Rydberg blockade on a 20-site patch of the honeycomb lattice, at detuning Δ = 2

20 atoms sit on a triangular grid of spacing 1 (dots are empty):
   1   .   .   .
 2   .   3   .
   4   5   .   6
 7   .   8   9
  10  11   .  12
13   .  14  15
  16  17   .  18
 .   .  19  20
A radius of 1.9 blockades 60 pairs. No such pair may be doubly excited. In units of half the Rabi frequency, H = −Σ σˣᵢ − Δk on the allowed configurations, where k counts excited atoms and Δ = 2. Bound the lowest energy E₀.

Bounds, including those on Hψ/ψ, ⟨k⟩ and the cliques' levels, are rounded outwards (lower ones down, upper ones up). Widths come from the printed bounds.

Keeping the blockade only inside the cliques {1,3,4}, {2,5}, {6,8,9,12}, {7,10,11,13}, {14,16,17,19}, {15,18,20} enlarges the space, which can only lower the energy. Each clique is then a superatom whose drive grows as √size, with lowest level −(2 + √(4 + 4×4))/2 > −3.237, −(2 + √(4 + 4×3))/2 = −3 and −(2 + √(4 + 4×2))/2 > −2.733, so E₀ ≥ −3×3.237 − 2×3 − 2.733 = −18.444.

Off-diagonal elements are ≤ 0, so E₀ ≥ min Hψ/ψ for any ψ > 0 (Barta). The N(k) configurations with k excitations leave at most F(k) atoms free to be excited. Take ψ = 0.92ᵏ. Then Hψ/ψ (last column) is lowest for an excited set that leaves the most free:
k | N | such a set | its free atoms | F | −k/0.92 − 2k − 0.92F ≥
0 | 1 | {} | {1…20} | 20 | −18.4
1 | 20 | {1} | {5…20} | 16 | −17.81
2 | 130 | {1,6} | {5,7,10,11,13…20} | 12 | −17.22
3 | 335 | {1,5,6} | {10,13…20} | 9 | −17.55
4 | 335 | {1,5,6,10} | {15,17,18,19,20} | 5 | −16.95
5 | 107 | {1,5,6,15,19} | {10,13} | 2 | −17.28
6 | 7 | {1,5,6,10,15,19} | {} | 0 | −18.53
So this ψ gives E₀ ≥ −18.53. From above, ψ = 1.4ᵏ weights the rows by N×1.96ᵏ ≈ 1, 39.2, 499, 2522, 4944, 3095, 397. The unrounded weights give ⟨k⟩ ≥ 4.021, so E₀ ≤ −(2 + 2/1.4)⟨k⟩ ≤ −13.78.

Now let ψ be any function of k. Barta gives E₀ ≥ −17.35 if every ratio r(k) = ψ(k+1)/ψ(k) has F(k)r(k) ≤ 17.35 − 2k − k/r(k−1). Rounding each down:
  r(0) = 17.35/20 → 0.867
  r(1) = (17.35 − 2 − 1/0.867)/16 → 0.887
  r(2) = (17.35 − 4 − 2/0.887)/12 → 0.924
  r(3) = (17.35 − 6 − 3/0.924)/9 → 0.9
  r(4) = (17.35 − 8 − 4/0.9)/5 → 0.981
  r(5) = (17.35 − 10 − 5/0.981)/2 → 1.126
and finally 17.35 − 12 − 6/1.126 ≈ 0.021 ≥ 0. This is a tridiagonal eigenproblem with squared off-diagonals (k+1)F(k) = 20, 32, 36, 36, 25, 12. Rayleigh's upper bound replaces F(k) by its mean (k+1)N(k+1)/N(k), giving 20, 2²×130/20 ≈ 26.0, 3²×335/130 ≈ 23.2, 4²×335/335 ≈ 16.0, 5²×107/335 ≈ 7.99, 6²×7/107 ≈ 2.36.

Barta's and Rayleigh's bounds, each optimized separately, with parameters counted after symmetry and widths relative to the 2.946 that driving provably gains below −12:
  ψ(k), from the two tridiagonal eigenvalues (6 parameters): [−17.3457, −14.0220], 113%
  a factor per excited atom (20 parameters): [−17.9284, −14.8907], 103%
  × a function of k (25 parameters, 0.1 s): [−16.5063, −14.8953], 55%
  × a factor per free atom (45 parameters, 0.3 s): [−15.3387, −14.9361], 14%
  × pair factors at distance 2 in the blockade graph (113 parameters, 2 s): [−15.1113, −14.9405], 5.8%
  eigenvector (all 935 configurations): [−14.9461, −14.9460]

Eigenvectors also give E₀ ≥ −13.7829 at Δ = 1.75 and −16.1767 at 2.25. By concavity in Δ, the ground state's ⟨k⟩ lies between 4(14.946 − 13.7829) = 4.6524 and 4(16.1767 − 14.946) = 4.9228.